Bounds on the lowest ²B₂ and ⁴B₂ levels of Li₂He⁵⁺ (equilateral triangle, R = 1 bohr)

Three electrons move in the continuum around fixed nuclei: Li(1), Li(2) and He form an equilateral triangle of side R, where R = 1. In atomic units Ĥ = h₁ + h₂ + h₃ + 1/r₁₂ + 1/r₁₃ + 1/r₂₃, with h = −∇²/2 − 3/r_Li(1) − 3/r_Li(2) − 2/r_He. Energies omit the nuclear repulsion, 2·6/1 + 9/1 = 21. The point group is C2v, with Li(1) at (0, 0.50, −0.22), Li(2) at (0, −0.50, −0.22) and He at (0, 0, 0.65). In each of the sectors ²B₂ (transforming like y) and ⁴B₂, the levels are E₀ ≤ E₁ ≤ …, with each multiplet counted once. Enclose E₀.

Bounds are rounded outwards (lower ones and ρ down, upper ones up). Percentage gaps come from the printed numbers.

The simplest bound unites the centres. With the hydrogen-like g_A = −∇²/2 − 8/r_A, h = (3/8)g_Li(1) + (3/8)g_Li(2) + (1/4)g_He, so dropping the repulsion and filling each g's shells gives at least −72 for doublets (1s² 2s) and −48 for quartets (1s 2s 2p). The states of h below −1.56 are counted by the eigenvalues above 1 of its Birman–Schwinger kernel. Expanding that in 1950 Sturmians, with a bound on the rest, shows that eigenvalue number 30 is at most 0.957, so there are only 29: 12×a₁ + 7×b₂ + 7×b₁ + 3×a₂. Gaussian orbitals |i⟩ approximate those, and 3×a₁ + 2×b₂ + a₂ + 2×b₁ more allow for correlation. Bounds on their residuals prove h ≥ Σ eᵢ|i⟩⟨i| − 1.56(1 − P), where P projects on all 37. These are the main ones used below, with their radius about the centre of charge, their mean inverse distance from each kind of centre (which shows where they sit) and their e:

orbital | √⟨r²⟩ | ⟨1/r_Li(1)⟩ | ⟨1/r_He⟩ | e
1a₁ | 0.646 | 2.01 | 1.26 | −10.463
1b₂ | 0.777 | 2.18 | 0.99 | −8.246
2a₁ | 0.892 | 1.17 | 2.24 | −6.788
1b₁ | 1.06 | 1.05 | 0.97 | −5.243
3a₁ | 1.5 | 0.89 | 0.76 | −4.257
4a₁ | 1.3 | 1.05 | 0.86 | −3.945
2b₂ | 1.4 | 0.90 | 0.96 | −3.795
1a₂ | 1.5 | 0.82 | 0.70 | −3.360
5a₁ | 1.5 | 0.79 | 0.84 | −3.305
3b₂ | 1.8 | 0.80 | 0.58 | −3.298

Without repulsion a configuration has its bare energy, the sum of its e. Bazley's projection restores part of the repulsion: by Cauchy–Schwarz, 1/r₁₂ is at least the operator that is (Q r₁₂ Q)⁻¹ on a set Q of orbital pairs and 0 elsewhere. One use of it is to split Ĥ into pairs, as half the sum of hᵢ + hⱼ + 2/rᵢⱼ. Each term is then above −16.786 (³B₂) as a triplet and −18.215 (¹A₁) as a singlet. That gives (3/4)(−16.786 − 18.215) ≥ −26.251 for doublets, which have on average 3/2 pairs of each kind, and (3/2)(−16.786) ≥ −25.179 for quartets, whose three pairs are all triplets. With the three projected repulsions kept together, a state with an electron outside P is only known to lie above the other two electrons' bound plus that electron's −1.56. That is a ceiling on the bounds, at −19.511 − 1.56 = −21.071 for doublets and −17.735 − 1.56 = −19.295 for quartets. With all pairs in Q, the sectors with the lowest bounds are:

sector | lowest configuration | bare | configurations | E₀ ≥
²B₂ | (1a₁)² 1b₂ | −10.463 − 10.463 − 8.246 = −29.172 | 4218 | −25.462
²A₁ | (1a₁)² 2a₁ | −10.463 − 10.463 − 6.788 = −27.714 | 4438 | −24.343
²B₁ | (1a₁)² 1b₁ | −10.463 − 10.463 − 5.243 = −26.169 | 4218 | −22.920
²A₂ | (1a₁)² 1a₂ | −10.463 − 10.463 − 3.360 = −24.286 | 3998 | −21.519
⁴B₂ | 1a₁ 1b₂ 2a₁ | −10.463 − 8.246 − 6.788 = −25.497 | 1947 | −22.697
⁴A₂ | 1a₁ 1b₂ 1b₁ | −10.463 − 8.246 − 5.243 = −23.952 | 1927 | −21.211
⁴A₁ | 1a₁ 1b₂ 2b₂ | −10.463 − 8.246 − 3.795 = −22.504 | 1949 | −20.143
⁴B₁ | 1a₁ 2a₁ 1b₁ | −10.463 − 6.788 − 5.243 = −22.494 | 1947 | −19.865

The next bare energies in ²B₂ are 1a₁ 1b₂ 2a₁ at −25.497, (1a₁)² 2b₂ at −24.721 and (1a₁)² 3b₂ at −24.224. The next bare energies in ⁴B₂ are 1a₁ 1b₂ 3a₁ at −22.966, 1a₁ 1b₂ 4a₁ at −22.654 and 1a₁ 1b₂ 5a₁ at −22.014. With Q limited to pairs of the lowest orbitals (30 s in all), the ceiling and the first two levels' bounds are:

orbitals | ²B₂ ceiling | E₀ ≥ | E₁ ≥ | ⁴B₂ ceiling | E₀ ≥ | E₁ ≥
2 | −21.216 | −25.816 | −24.605 | −19.376 | −24.605 | −22.074
3 | −21.197 | −25.789 | −23.433 | −19.376 | −22.897 | −22.074
4 | −21.191 | −25.783 | −23.427 | −19.376 | −22.897 | −22.074
6 | −21.160 | −25.711 | −23.396 | −19.351 | −22.857 | −21.097
9 | −21.157 | −25.690 | −22.896 | −19.346 | −22.836 | −20.823
13 | −21.147 | −25.660 | −22.584 | −19.340 | −22.799 | −20.684
29 | −21.134 | −25.625 | −22.550 | −19.330 | −22.773 | −20.646
33 | −21.096 | −25.543 | −22.492 | −19.307 | −22.725 | −20.595
37 | −21.071 | −25.462 | −22.446 | −19.295 | −22.697 | −20.566

For a normalized ψ of K symmetrized correlated Gaussians, λ = ⟨Ĥ⟩ is an upper bound and r = (Ĥ − λ)ψ is the residual. If λ < ρ ≤ E₁, then (Ĥ − E₀)(Ĥ − ρ) ≥ 0, which gives Temple's E₀ ≥ λ − ‖r‖²/(ρ − λ). Even with half its kinetic energy, h is certified to stay above −15.2. So with T the electrons' kinetic energy and any s > 0, Ĥ + c ≥ (T + s)/2 for c = 45.6 + s/2. Dividing the product by Ĥ + c discounts the residual's short wavelengths, and gives the weighted bound E₀ ≥ λ − μ(ρ + c)/(ρ − λ) for a certified μ ≥ 2⟨r|(T + s)⁻¹|r⟩. Both norms are rounded up far enough to cover the rounding of λ.

²B₂ has ρ = −22.446, s = 10 and c = 50.6:

K | λ | ‖r‖² | μ | Temple's bound | weighted bound | seconds
2 | −24.710 | 59.8 | 0.734 | −51.2 | −33.838 | 0.2
4 | −24.934 | 42.6 | 0.443 | −42.1 | −29.947 | 0.5
8 | −25.155 | 35.3 | 0.220 | −38.2 | −27.442 | 1.1
16 | −25.238 | 25.4 | 0.0942 | −34.34 | −26.188 | 2.3
32 | −25.274 | 15.6 | 0.0310 | −30.80 | −25.583 | 6.6
64 | −25.2864 | 8.21 | 0.00903 | −28.18 | −25.3760 | 22
128 | −25.2895 | 4.77 | 0.00222 | −26.97 | −25.3115 | 89

In the last row ρ − λ = 2.8435, so the weighted bound subtracts 0.00222·28.154/2.8435 ≤ 0.0220.

⁴B₂ has ρ = −20.566, s = 10 and c = 50.6:

K | λ | ‖r‖² | μ | Temple's bound | weighted bound | seconds
2 | −22.032 | 59.6 | 0.763 | −62.7 | −37.664 | 0.2
4 | −22.349 | 40.9 | 0.324 | −45.3 | −27.807 | 0.5
8 | −22.505 | 36.4 | 0.201 | −41.3 | −25.619 | 1.1
16 | −22.588 | 21.3 | 0.0747 | −33.2 | −23.698 | 2.6
32 | −22.617 | 12.1 | 0.0227 | −28.52 | −22.950 | 7.8
64 | −22.6262 | 8.05 | 0.00640 | −26.54 | −22.7196 | 26
128 | −22.6285 | 3.70 | 0.00139 | −24.43 | −22.6488 | 95

In the last row ρ − λ = 2.0625, so the weighted bound subtracts 0.00139·30.034/2.0625 ≤ 0.0203.

Here are the lower bounds together. In brackets is each one's gap to the best upper bound, relative to the ionization energy (the ion's ground energy, from a separate trial function, less this level's upper bound: −19.436 + 25.289 = 5.853 for ²B₂) and the mean electron repulsion (2.777 for ⁴B₂).

method | ²B₂ | ⁴B₂
united centres | −72 (798%) | −48 (914%)
bare | −29.172 (66%) | −25.497 (103%)
pairs | −26.251 (16%) | −25.179 (92%)
Bazley, 37 orbitals | −25.462 (2.9%) | −22.697 (2.5%)
Temple | −26.97 (29%) | −24.43 (65%)
weighted | −25.3115 (0.38%) | −22.6488 (0.73%)
E₀ ∈ | [−25.3115, −25.2895] | [−22.6488, −22.6285]

⁴B₂ − ²B₂ is in [2.6407, 2.6830], and the first row whose bound on ⁴B₂ proves that order is "pairs". Adding 21 for the centres puts ²B₂ above −4.312, at least 7.410 above separated ground-state Li⁺ + Li²⁺ + He²⁺ (at most −(3 − 5/16)² − 9/2 ≤ −11.722, by a screened 1s² trial function). Adding 21 for the centres puts ⁴B₂ above −1.649, at least 9.351 above separated ground-state Li²⁺ + Li²⁺ + He⁺ (−9/2 − 9/2 − 2 = −11). The lowest doublet is ²B₂, as the same methods give ²A₁ ≥ −24.343, ²B₁ ≥ −22.920 and ²A₂ ≥ −21.519. The lowest quartet is ⁴B₂, as the same methods give ⁴A₂ ≥ −21.211, ⁴A₁ ≥ −20.143 and ⁴B₁ ≥ −19.865. The last trial functions have these means, which are not bounds (Σ runs over the electrons or their pairs, and equivalent centres are averaged):

state | kinetic energy | r₁₂ | Σ1/rᵢⱼ | Σ1/r_Li(1) | Σ1/r_He
²B₂ | 13.271 | 1.03 | 3.668 | 5.850 | 3.563
⁴B₂ | 14.575 | 1.22 | 2.777 | 5.204 | 4.377